A Lovász matrix for six Majorana fermions with five couplings

The γᵢ are Hermitian, with γᵢγⱼ + γⱼγᵢ = 2δᵢⱼ, and act on 8 states, of both fermion parities. A string is a Hermitian product such as iγ₁γ₂, and squares to 1. Enclose the lowest eigenvalue E₀ of
  (a) H = iγ₃γ₆ + 2iγ₅γ₆ + γ₁γ₂γ₃γ₆ + 2γ₂γ₃γ₅γ₆ + γ₂γ₄γ₅γ₆
  (b) H = iγ₃γ₆ − 2iγ₅γ₆ + γ₁γ₂γ₃γ₆ − 3γ₂γ₃γ₅γ₆ + γ₂γ₄γ₅γ₆

Bounds are rounded outwards (lower ones down, upper ones up). Percentages come from the rounded numbers as printed.

(a) These terms anticommute:
  iγ₃γ₆ with iγ₅γ₆, γ₂γ₄γ₅γ₆
  iγ₅γ₆ with γ₁γ₂γ₃γ₆
  γ₁γ₂γ₃γ₆ with γ₂γ₃γ₅γ₆
  γ₂γ₃γ₅γ₆ with γ₂γ₄γ₅γ₆
On any set of mutually anticommuting strings P, Σ⟨P⟩² ≤ 1, because the operator Σ⟨P⟩P has the mean Σ⟨P⟩² and squares to that same number. These inequalities can be added with weights. The weighted sets
  2 × {iγ₃γ₆, iγ₅γ₆}
  1 × {iγ₅γ₆, γ₁γ₂γ₃γ₆}
  1 × {γ₁γ₂γ₃γ₆, γ₂γ₃γ₅γ₆}
  2 × {γ₂γ₃γ₅γ₆, γ₂γ₄γ₅γ₆}
add up to 2⟨iγ₃γ₆⟩² + 3⟨iγ₅γ₆⟩² + 2⟨γ₁γ₂γ₃γ₆⟩² + 3⟨γ₂γ₃γ₅γ₆⟩² + 2⟨γ₂γ₄γ₅γ₆⟩² ≤ 6. By Cauchy–Schwarz, with each squared coupling divided by its coefficient in that sum,
  ⟨H⟩² ≤ 6·(1/2 + 4/3 + 1/2 + 4/3 + 1/2) = 25,
so E₀ ≥ −5.

The strings iγ₃γ₆, iγ₅γ₆, γ₁γ₂γ₃γ₆, γ₂γ₃γ₅γ₆, γ₂γ₄γ₅γ₆ form an odd cycle in which only neighbours anticommute, so such sets need not be optimal. Write H = Σ hₖPₖ, in the order of H's terms. For a real symmetric N ⪰ 0, the operator Σ NₖₗPₖPₗ is a sum of squares, and the entries of anticommuting pairs drop out of it. With Nₖₗ = −hₖhₗ for commuting pairs, take N =
  [2, 2, −1, −2, 0]
  [2, 4, 0, −4, −2]
  [−1, 0, 1, 0, −1]
  [−2, −4, 0, 4, 2]
  [0, −2, −1, 2, 2]
It is positive semidefinite, since
  xᵀNx = (−x₁ + x₃ − x₅)² + (x₁ + 2x₂ − 2x₄ − x₅)².
All cross terms cancel in H² + Σ NₖₗPₖPₗ = 11 + 13. So H² ≤ 24 and E₀ ≥ −2√6 ≥ −4.8990.

For an upper bound, start from the uniform mixture with iγ₂γ₃ = iγ₅γ₆ = −1. With c = cos θ and s = sin θ, U = exp(iθG/2) has U†PU = cP + i·sPG if P anticommutes with G. Apply U in turn for
  G = iγ₃γ₅, c₁ = 15/17, s₁ = −8/17
  G = iγ₃γ₄, c₂ = 12/13, s₂ = 5/13
  G = iγ₁γ₅, c₃ = 40/41, s₃ = −9/41
Only products of the fixed strings have nonzero means in the starting state, so ⟨iγ₃γ₆⟩ = s₁c₂ = −96/221, ⟨iγ₅γ₆⟩ = −c₁c₃ = −600/697, ⟨γ₁γ₂γ₃γ₆⟩ = c₂s₃ = −108/533, ⟨γ₂γ₃γ₅γ₆⟩ = −c₂c₃ = −480/533, ⟨γ₂γ₄γ₅γ₆⟩ = −s₂c₃ = −200/533. This gives ⟨H⟩ = −96/221 + 2·(−600/697) − 108/533 + 2·(−480/533) − 200/533 ≤ −4.5350.

Hence −4.8990 ≤ E₀ ≤ −4.5350, a gap of 8.0% of the trial energy's depth below the spectrum's mean (at 0). Numerically (uncertified) E₀ ≈ −4.6041, so the lower bound has 81% of the slack.

(b) The weighted sets
  5 × {iγ₃γ₆, iγ₅γ₆}
  1 × {iγ₅γ₆, γ₁γ₂γ₃γ₆}
  4 × {γ₁γ₂γ₃γ₆, γ₂γ₃γ₅γ₆}
  5 × {γ₂γ₃γ₅γ₆, γ₂γ₄γ₅γ₆}
add up to 5⟨iγ₃γ₆⟩² + 6⟨iγ₅γ₆⟩² + 5⟨γ₁γ₂γ₃γ₆⟩² + 9⟨γ₂γ₃γ₅γ₆⟩² + 5⟨γ₂γ₄γ₅γ₆⟩² ≤ 15. By Cauchy–Schwarz,
  ⟨H⟩² ≤ 15·(1/5 + 4/6 + 1/5 + 9/9 + 1/5) = 34,
so E₀ ≥ −√34 ≥ −5.8310.

With Nₖₗ = −5hₖhₗ for commuting pairs, take N =
  [9, −13, −5, 15, −1]
  [−13, 29, 1, −30, 10]
  [−5, 1, 7, −3, −5]
  [15, −30, −3, 32, −9]
  [−1, 10, −5, −9, 8]
It is positive semidefinite, since
  xᵀNx = (1/7)(−5x₁ + x₂ + 7x₃ − 3x₄ − 5x₅)² + (2/133)(19x₁ − 43x₂ + 45x₄ − 16x₅)² + (1/95)(−9x₂ + 5x₄ − 6x₅)² + (1/5)(x₂ − x₅)².
All cross terms cancel in 5H² + Σ NₖₗPₖPₗ = 5·16 + 85. So H² ≤ 33 and E₀ ≥ −√33 ≥ −5.7446.

For an upper bound, start from the uniform mixture with iγ₂γ₃ = −1, iγ₅γ₆ = 1. Apply U in turn for
  G = iγ₃γ₅, c₁ = 15/17, s₁ = 8/17
  G = iγ₃γ₄, c₂ = 24/25, s₂ = −7/25
  G = iγ₁γ₅, c₃ = 40/41, s₃ = 9/41
Then ⟨iγ₃γ₆⟩ = −s₁c₂ = −192/425, ⟨iγ₅γ₆⟩ = c₁c₃ = 600/697, ⟨γ₁γ₂γ₃γ₆⟩ = −c₂s₃ = −216/1025, ⟨γ₂γ₃γ₅γ₆⟩ = c₂c₃ = 192/205, ⟨γ₂γ₄γ₅γ₆⟩ = s₂c₃ = −56/205. This gives ⟨H⟩ = −192/425 − 2·(600/697) − 216/1025 − 3·(192/205) − 56/205 ≤ −5.4670.

Hence −5.7446 ≤ E₀ ≤ −5.4670, a gap of 5.1% of the trial energy's depth below the spectrum's mean (at 0). Numerically E₀ ≈ −5.5030, so the lower bound has 87% of the slack.